Testing second-order perturbation theory for a linear rotor in an axial field

(a) A linear rotor has H = L² + V with V = 2 cos θ − (1/2) cos³θ, in units of its rotational constant. E₀ is its lowest energy. Let C be the energy through second order in P = V. First order is too high and the second-order term is negative, which suggests E₀ ≥ C. Prove or refute this.
(b) As in (a), with V = 2 cos θ − 2 cos³θ.

Bounds are rounded outwards (lower ones down, upper ones up), energy variances are rounded up, and in the proof C is rounded towards E₀. Gaps and percentages come from the rounded numbers as printed.

(a) The ground state has no node, so work among functions of θ alone. Here ∇²ψ = ψ″ + ψ′ cot θ, with weight sin θ. With c = cos θ ∈ [−1, 1], V = 2c − c³/2.

Without P = 2c − c³/2 the state is φ = 1, at energy 0. Averaging over the normalized measure, ⟨cⁿ⁺²⟩/⟨cⁿ⟩ = (n + 1)/(n + 3) and odd moments vanish, so ⟨c²⟩ = 1/3, ⟨c⁴⟩ = 1/5 and ⟨c⁶⟩ = 1/7. Then the first order is ⟨−c³/2 + 2c⟩ = 0. The correction gφ solves −∇²g = c³/2 − 2c, and matching powers gives g = c³/24 − 7c/8. The second order is
  ⟨gP⟩ = ⟨−c⁶/48 + 25c⁴/48 − 7c²/4⟩ = −1/336 + 5/48 − 7/12 = −27/56
so C = −27/56 < −0.48214.

For real W(θ), integrating ‖ψ′ + Wψ‖² by parts gives H = A†A + U, with A = d/dθ + W and U = V + div W − W², where div W = W′ + W cot θ. As A†A ≥ 0, E₀ ≥ inf U, and a number lies under U if the difference can be written with no negative term. With W = (bc + a) sin θ, U = b²c⁴ + (2ab − 1/2)c³ + (a² − b² + 3b)c² + (−2ab + 2a + 2)c − a² − b, and inf U is largest near a = −0.768 and b = −0.208. For W = (−5c/24 − 3/4) sin θ,
  div W = −5c²/8 − 3c/2 + 5/24 and W² = −25c⁴/576 − 5c³/16 − 299c²/576 + 5c/16 + 9/16
  U = 25c⁴/576 − 3c³/16 − 61c²/576 + 3c/16 − 17/48
  U + 229/486 = (c + 2/3)²(1 − c)(349/1728 − 25c/576) + (53/1944)(c + 1) ≥ 0
so E₀ ≥ −229/486 > −0.47120. That exceeds C, so the claim is true here.

Upper bound. The mean energy of any trial state is at least E₀. Take ψ = 1 − 2c/3, so that ψ′ = (2/3) sin θ. Averaging over the normalized measure, ⟨cⁿ⁺²⟩/⟨cⁿ⟩ = (n + 1)/(n + 3) and odd moments vanish, so ⟨c²⟩ = 1/3 and ⟨c⁴⟩ = 1/5. Then
  norm = ⟨4c²/9 − 4c/3 + 1⟩ = 4/27 + 1 = 31/27
  kinetic = ⟨−4c²/9 + 4/9⟩ = −4/27 + 4/9 = 8/27
  potential = ⟨−2c⁵/9 + 2c⁴/3 + 7c³/18 − 8c²/3 + 2c⟩ = 2/15 − 8/9 = −34/45
and E₀ ≤ (8/27 − 34/45)/(31/27) = −2/5 = −0.4.

A more flexible state does better. Take ψ = 1 − 4c/5 + c²/5, so that ψ′ = (4/5 − 2c/5) sin θ. With ⟨c⁶⟩ = 1/7 as well,
  norm = ⟨c⁴/25 − 8c³/25 + 26c²/25 − 8c/5 + 1⟩ = 1/125 + 26/75 + 1 = 508/375
  kinetic = ⟨−4c⁴/25 + 16c³/25 − 12c²/25 − 16c/25 + 16/25⟩ = −4/125 − 4/25 + 16/25 = 56/125
  potential = ⟨−c⁷/50 + 4c⁶/25 − 11c⁵/25 + 4c⁴/25 + 79c³/50 − 16c²/5 + 2c⟩ = 4/175 + 4/125 − 16/15 = −2656/2625
and E₀ ≤ (56/125 − 2656/2625)/(508/375) = −370/889 < −0.41619.

So −0.47120 ≤ E₀ ≤ −0.41619, a gap of 5.1% of the zero-point energy (1.08). Numerically (uncertified) E₀ ≈ −0.416463. On the same scale the lower bound misses it by 5.1%, and the upper bounds −0.40000 and −0.41619 by 1.5% and 0.025%. C ≈ −0.482143 lies below the numerical E₀ by 6.1% of that scale.

(b) With c = cos θ ∈ [−1, 1], V = 2c − 2c³.

Without P = 2c − 2c³ the state is φ = 1, at energy 0. Averaging over the normalized measure, ⟨cⁿ⁺²⟩/⟨cⁿ⟩ = (n + 1)/(n + 3) and odd moments vanish, so ⟨c²⟩ = 1/3, ⟨c⁴⟩ = 1/5 and ⟨c⁶⟩ = 1/7. Then the first order is ⟨−2c³ + 2c⟩ = 0. The correction gφ solves −∇²g = 2c³ − 2c, and matching powers gives g = c³/6 − c/2. The second order is
  ⟨gP⟩ = ⟨−c⁶/3 + 4c⁴/3 − c²⟩ = −1/21 + 4/15 − 1/3 = −4/35
so C = −4/35 < −0.1142.

Let E₁ be the next level in this sector. Without V, level n is n(n + 1). Since
  V + 4/5 = −2c³ + 2c + 4/5 = (c + 3/5)²(11/5 − 2c) + (1/5)(c + 1/5)² ≥ 0
min–max gives E₁ ≥ 2 − 4/5 = 6/5. If E₁ ≥ ρ, then (H − E₀)(H − ρ) ≥ 0, so a state of mean energy η < ρ and variance σ² gives Temple's bounds η − σ²/(ρ − η) ≤ E₀ ≤ η.

For ψ = 1 − c/2 + c³/6, Hψ = −c⁶/3 + 4c⁴/3 − c². Averaging over the normalized measure, ⟨cⁿ⁺²⟩/⟨cⁿ⟩ = (n + 1)/(n + 3) and odd moments vanish, so ⟨c²⟩ = 1/3, ⟨c⁴⟩ = 1/5, ⟨c⁶⟩ = 1/7, ⟨c⁸⟩ = 1/9, ⟨c¹⁰⟩ = 1/11 and ⟨c¹²⟩ = 1/13. Then
  ‖ψ‖² = ⟨c⁶/36 − c⁴/6 + c³/3 + c²/4 − c + 1⟩ = 1/252 − 1/30 + 1/12 + 1 = 332/315
  (ψ, Hψ) = ⟨−c⁹/18 + 7c⁷/18 − c⁶/3 − 5c⁵/6 + 4c⁴/3 + c³/2 − c²⟩ = −1/21 + 4/15 − 1/3 = −4/35
  ‖Hψ‖² = ⟨c¹²/9 − 8c¹⁰/9 + 22c⁸/9 − 8c⁶/3 + c⁴⟩ = 1/117 − 8/99 + 22/81 − 8/21 + 1/5 = 7456/405405
so η = (−4/35)/(332/315) = −9/83 and σ² = (7456/405405)/(332/315) − (9/83)² < 0.0057. Thus E₀ ≥ −9/83 − 0.0057/(6/5 + 9/83) > −0.1128. That exceeds C, so the claim is true here.

So −0.1128 ≤ E₀ ≤ −0.1084, a gap of 0.67% of the zero-point energy (0.661). Numerically (uncertified) E₀ ≈ −0.10902. On the same scale the lower bound misses it by 0.57%, and the upper by 0.094%. C ≈ −0.11429 lies below the numerical E₀ by 0.80% of that scale.